The first gap of a non-separable three-dimensional optical lattice, without searching the zone

An atom in the infinite continuum has H = −(∂x² + 0.75∂y² + ∂z²) + V, of period 2π in each coordinate, with

V = −0.6 C₁ − 0.5 C₂ − 0.5 C₃ − 0.3 C₄ + 0.1 C₅ + 0.1 C₆ − 0.2 C₇
C₁ = cos x
C₂ = cos y
C₃ = cos z
C₄ = cos 2x
C₅ = cos x cos y
C₆ = cos 2x cos y
C₇ = cos x cos y cos z

All quantities are dimensionless, and Eₙ(k) is the nth Bloch level. Bound Δ = min E₂(k) − max E₁(k).

Bounds are rounded outwards (lower ones down, upper ones up). Percentages and bounds on Δ come from the printed numbers.

First compare with separable potentials. For factors in [−1, 1], a product falls short of 1 by at most the sum of their shortfalls, and is at most the mean of their squares. Both bounds are exact at the origin:

−1 + cos x + cos y ≤ C₅ ≤ 1/2 + (1/4) cos 2x + (1/4) cos 2y
−1 + cos 2x + cos y ≤ C₆ ≤ 1/2 + (1/4) cos 4x + (1/4) cos 2y
−2 + cos x + cos y + cos z ≤ C₇ ≤ 1/2 + (1/6) cos 2x + (1/6) cos 2y + (1/6) cos 2z
V ≥ V₋ = −0.3 − 0.5 cos x − (7/30) cos 2x − 0.3 cos y − (1/30) cos 2y − 0.5 cos z − (1/30) cos 2z
V ≤ V₊ = 0.5 − 0.8 cos x − 0.275 cos 2x + 0.025 cos 4x − 0.7 cos y + 0.05 cos 2y − 0.7 cos z

Their bands are sums of one-dimensional bands, whose edges are periodic or antiperiodic levels. Leaving out the constants:

axis | V₋: band 1 starts above | V₋: band 2 starts above | V₊: band 1 ends below
x | −0.139 | 0.486 | −0.272
y | −0.059 | 0.324 | −0.218
z | −0.117 | 0.469 | −0.151

So E₁ ≤ 0.5 − 0.272 − 0.218 − 0.151 = −0.141 and, exciting along y, E₂ ≥ −0.3 − 0.139 + 0.324 − 0.117 = −0.232. These bounds overlap, so they don't decide whether there is a gap.

Next put walls at x, y, z = ±π. Every Bloch state is allowed by free (Neumann) walls, and every state within hard (Dirichlet) walls obeys any Bloch condition. So at all k, E₂ is at least the second free level N₂, and E₁ at most the first hard level D₁. The box's states separate by parity. Term by term V ≥ −(0.6×1 + 0.5×1 + 0.5×1 + 0.3×1 + 0.1×1 + 0.1×1 + 0.2×1) = −2.3, and subdividing the cell proves V ≥ v = −1.91.

The factor cosⁿ(x/2) vanishes on the walls, and has ⟨−∂x²⟩ = n²/(8n − 4) and ⟨cos hx⟩ = n!²/[(n − h)!(n + h)!]. The product with n = 2, 2 and 2 has kinetic energy 1/3 + 1/4 + 1/3, and ⟨C₁⟩ = 2/3, ⟨C₂⟩ = 2/3, ⟨C₃⟩ = 2/3, ⟨C₄⟩ = 1/6, ⟨C₅⟩ = 4/9, ⟨C₆⟩ = 1/9 and ⟨C₇⟩ = 8/27. So D₁ ≤ −0.203.

N₂ is the least of the second all-even free level and the other parities' lowest ones.

In large bases of sines and cosines, Ritz's method and a Schur complement, with V ≥ −1.91 on the omitted functions, give:

walls | first function | its energy | lowest level | second level
free | 1 | 0 | [−0.446, −0.445] | [0.532, 0.533]
free | sin(z/2) | 0.5 | [0.167, 0.168] | –
free | sin(y/2) | 0.4375 | [0.06567, 0.06568] | –
free | sin(x/2) | 0.55 | [0.265, 0.266] | –
free | sin(y/2) sin(z/2) | 0.9375 | [0.615, 0.616] | –
free | sin(x/2) sin(z/2) | 1.05 | [0.812, 0.813] | –
free | sin(x/2) sin(y/2) | 1.0125 | [0.808, 0.809] | –
free | sin(x/2) sin(y/2) sin(z/2) | 1.5375 | [1.404, 1.405] | –
hard | cos(x/2) cos(y/2) cos(z/2) | −0.1125 | [−0.26328, −0.26327] | –

So N₂ ≥ 0.06567, from the sin(y/2) level, D₁ ≤ −0.26327, and Δ ≥ 0.32894. Conversely, E₂ ≤ 0.06568 at k = (0, 1/2, 0) and E₁ ≥ −0.26328 at (1/2, 1/2, 1/2), so Δ ≤ 0.32896. Reflected in the walls, a box's states are Bloch states, and here the walls lose nothing within the precision. Smaller bases, with at least one function for each level, fall short of that upper bound on Δ as follows.

kinetic energy up to | free functions | N₂ ≥ | D₁ ≤ | Δ ≥ | relative shortfall | time
1 | 13 | −0.98 | −0.11 | −0.87 | 364% | 45 ms
2.5 | 36 | 0.00 | −0.14 | 0.14 | 57% | 0.1 s
5 | 88 | 0.0635 | −0.2578 | 0.3213 | 2.3% | 61 ms
10 | 213 | 0.06565 | −0.26318 | 0.32883 | 0.040% | 80 ms
20 | 548 | 0.06567 | −0.26327 | 0.32894 | 0.0061% | 93 ms

Moving one pair of walls to 0 and 2π gives N₂ ≥ −0.386 and D₁ ≤ 0.406 for x; N₂ ≥ −0.398 and D₁ ≤ 0.217 for y; N₂ ≥ −0.369 and D₁ ≤ 0.305 for z. Each of these fails to separate the bands.